From density inequalities to an energy bound: Gd¹¹⁺

Gd¹¹⁺ (iodine-like gadolinium) has 53 electrons and a fixed nucleus, with H = Σᵢ(−½∇ᵢ² − 64/rᵢ) + W (continuum, nonrelativistic, atomic units), where W sums 1/rᵢⱼ over 1378 pairs. A state with density ρ has kinetic energy T ≥ K∫ρ^(5/3) with K = 2.235 (Lieb–Thirring, with Frank, Hundertmark, Jex and Nam's constant), and ⟨W⟩ ≥ D(ρ) − C∫ρ^(4/3) with C = 1.68 (Lieb–Oxford), where D is the Hartree energy. Use them to bound Gd¹¹⁺'s lowest energy E.

Bounds are rounded outwards (lower ones down, upper ones up). Gaps and percentages come from the printed numbers.

The Hartree–Fock determinant [Kr] 4d¹⁰ 4f⁵ 5s² ⁶H° gives E ≤ −10786. It has T = 10787 against K∫ρ^(5/3) = 7971, and a repulsion 230 below its Hartree energy against the allowance C∫ρ^(4/3) = 500 (ρ spherically averaged). So Lieb–Thirring gives away 2816, or 26% of T, and Lieb–Oxford 270.

Without W, Lieb–Thirring gives E ≥ −1.471 × 64² × 53^(1/3) ≥ −22633, where the exact shells give −64²(2/2 + 8/8 + 18/18 + 25/32) ≥ −15488. To keep W, use D(ρ) ≥ ∫Vρ − D(σ), which drops D(ρ − σ) ≥ 0. Here σ is a sum of Gaussians of charges q and radii a, with the potential V = Σq erf(r/a)/r. Then E ≥ 53μ − D(σ) + ∫min[Kρ^(5/3) − Cρ^(4/3) − (64/r − V + μ)ρ], minimized over ρ at each point. With (q, a) = (1, 0.0088), (6.3, 0.042), (18.3, 0.14), (27, 0.39) and μ = −11, E ≥ −16811. That is still 1323 below the bare shells.

Instead, apply Lieb–Thirring only to a share ε of T, just to tame the concave term, and keep the rest exact. As f(ρ) = εKρ^(5/3) − Cρ^(4/3) ≥ −C²ρ/(4εK), that costs about εT + 53C²/(4εK) = 10787ε + 16.7/ε, which suggests ε ≈ 0.039. The full bound is best at ε = 0.038, which leaves 53 electrons in h = −0.481∇² − 64/r + V − C²/(0.152K), a shift of about 8.31. Then (q, a) = (1.3, 0.014), (5.8, 0.056), (17.7, 0.17), (27.3, 0.54) gives D(σ) ≤ 3886.78 (the unrounded sum of self-energies near 48.2, 240, 735, 551 and cross terms near 147, 152, 74.1, 647, 329, 963) and, per electron, the lower bounds 1s² −1791.97, 2s² −295.61, 2p⁶ −281.14, 3s² −76.36, 3p⁶ −70.10, 3d¹⁰ −58.58, 4s² −26.87, 4p⁶ −24.46, 4d¹⁰ −20.22, 5s² −15.77, 4f⁵ −15.04, so E ≥ −7530.56 − 3886.78 ≥ −11418.

A better line under f is a tangent to its convex envelope g, taken at the local value of σ: f(ρ) ≥ g(σ) + g′(σ)(ρ − σ). For ε = 0.056, g = f above ρ = (C/(2εK))³ = 302, where the determinant has about 14 electrons. Now h = −0.472∇² − 64/r + V + g′(σ), with (q, a) = (0.17, 0.0071), (1.2, 0.016), (5.9, 0.058), (17.6, 0.17), (27.5, 0.53). The tables give its terms at a few radii (adding V's parts as rounded), and then its filled levels beside the unscreened ones.

r | σ | V | g′(σ)
0.01 | 53300 | 16 + 75 + 114 + 117 + 59 = 381 | 211
0.03 | 6380 | 6 + 40 + 105 + 116 + 58 = 325 | 30.2
0.1 | 765 | 2 + 12 + 58 + 105 + 58 = 235 | −3.04
0.3 | 52.7 | 0.6 + 4.0 + 19.7 + 57.9 + 52.9 = 135.1 | −5.64
1 | 0.943 | 0.2 + 1.2 + 5.9 + 17.6 + 27.3 = 52.2 | −5.64
3 | under 0.001 | 0.06 + 0.40 + 1.97 + 5.87 + 9.17 = 17.47 | −5.64

subshell | electrons | −64²/(1.888n²) | determinant's orbital energy | level ≥
1s | 2 | −2169 | −1755 | −1714.94
2s | 2 | −542 | −290 | −285.75
2p | 6 | −542 | −276 | −273.39
3s | 2 | −241 | −71.2 | −72.23
3p | 6 | −241 | −64.8 | −66.62
3d | 10 | −241 | −53.1 | −56.08
4s | 2 | −136 | −20.4 | −23.59
4p | 6 | −136 | −17.8 | −21.35
4d | 10 | −136 | −13.1 | −17.29
5s | 2 | −86.8 | −7.54 | −12.88
5p | 5 | −86.8 | empty | −12.14

With D(σ) ≤ 3954.93 (the unrounded sum of self-energies near 1.62, 35.9, 239, 727, 569 and cross terms near 13.2, 19.4, 19.8, 9.95, 133, 140, 70.2, 652, 343, 981) and ∫[σg′(σ) − g(σ)] ≤ 167.19, E ≥ −7181.34 − 3954.93 − 167.19 ≥ −11304. Other shares, with σ refitted, give:

ε | constant shift: E ≥ | tangent: E ≥ | gain
0.01 | −12340 | −12340 | none
0.03 | −11444 | −11399 | 45
0.1 | −11901 | −11380 | 521
0.2 | −13284 | −11683 | 1601

Evaluating each step in the determinant splits the gap (uncertified):

step | constant, ε = 0.038 | tangent, ε = 0.056
Lieb–Oxford | 270 | 270
Lieb–Thirring on εT | 107 | 158
replacing f by a line | 243 | 81
D(ρ − σ) | 1 | 1
the rest (orbital relaxation, mesh and rounding) | 11 | 8

The pointwise, constant and tangent bounds miss the determinant by 56%, 5.9% and 4.8% of its energy. In the last, Lieb–Oxford causes 52% of the gap. The bound −11304 closes 89% of the bare shells' gap. Onsager's smearing, which needs no share of T, gives the best bound, E ≥ −11006. The pointwise, constant and tangent bounds took 0.6, 1 and 10 seconds, but the constant one started from the σ of Onsager's bound, which took 6.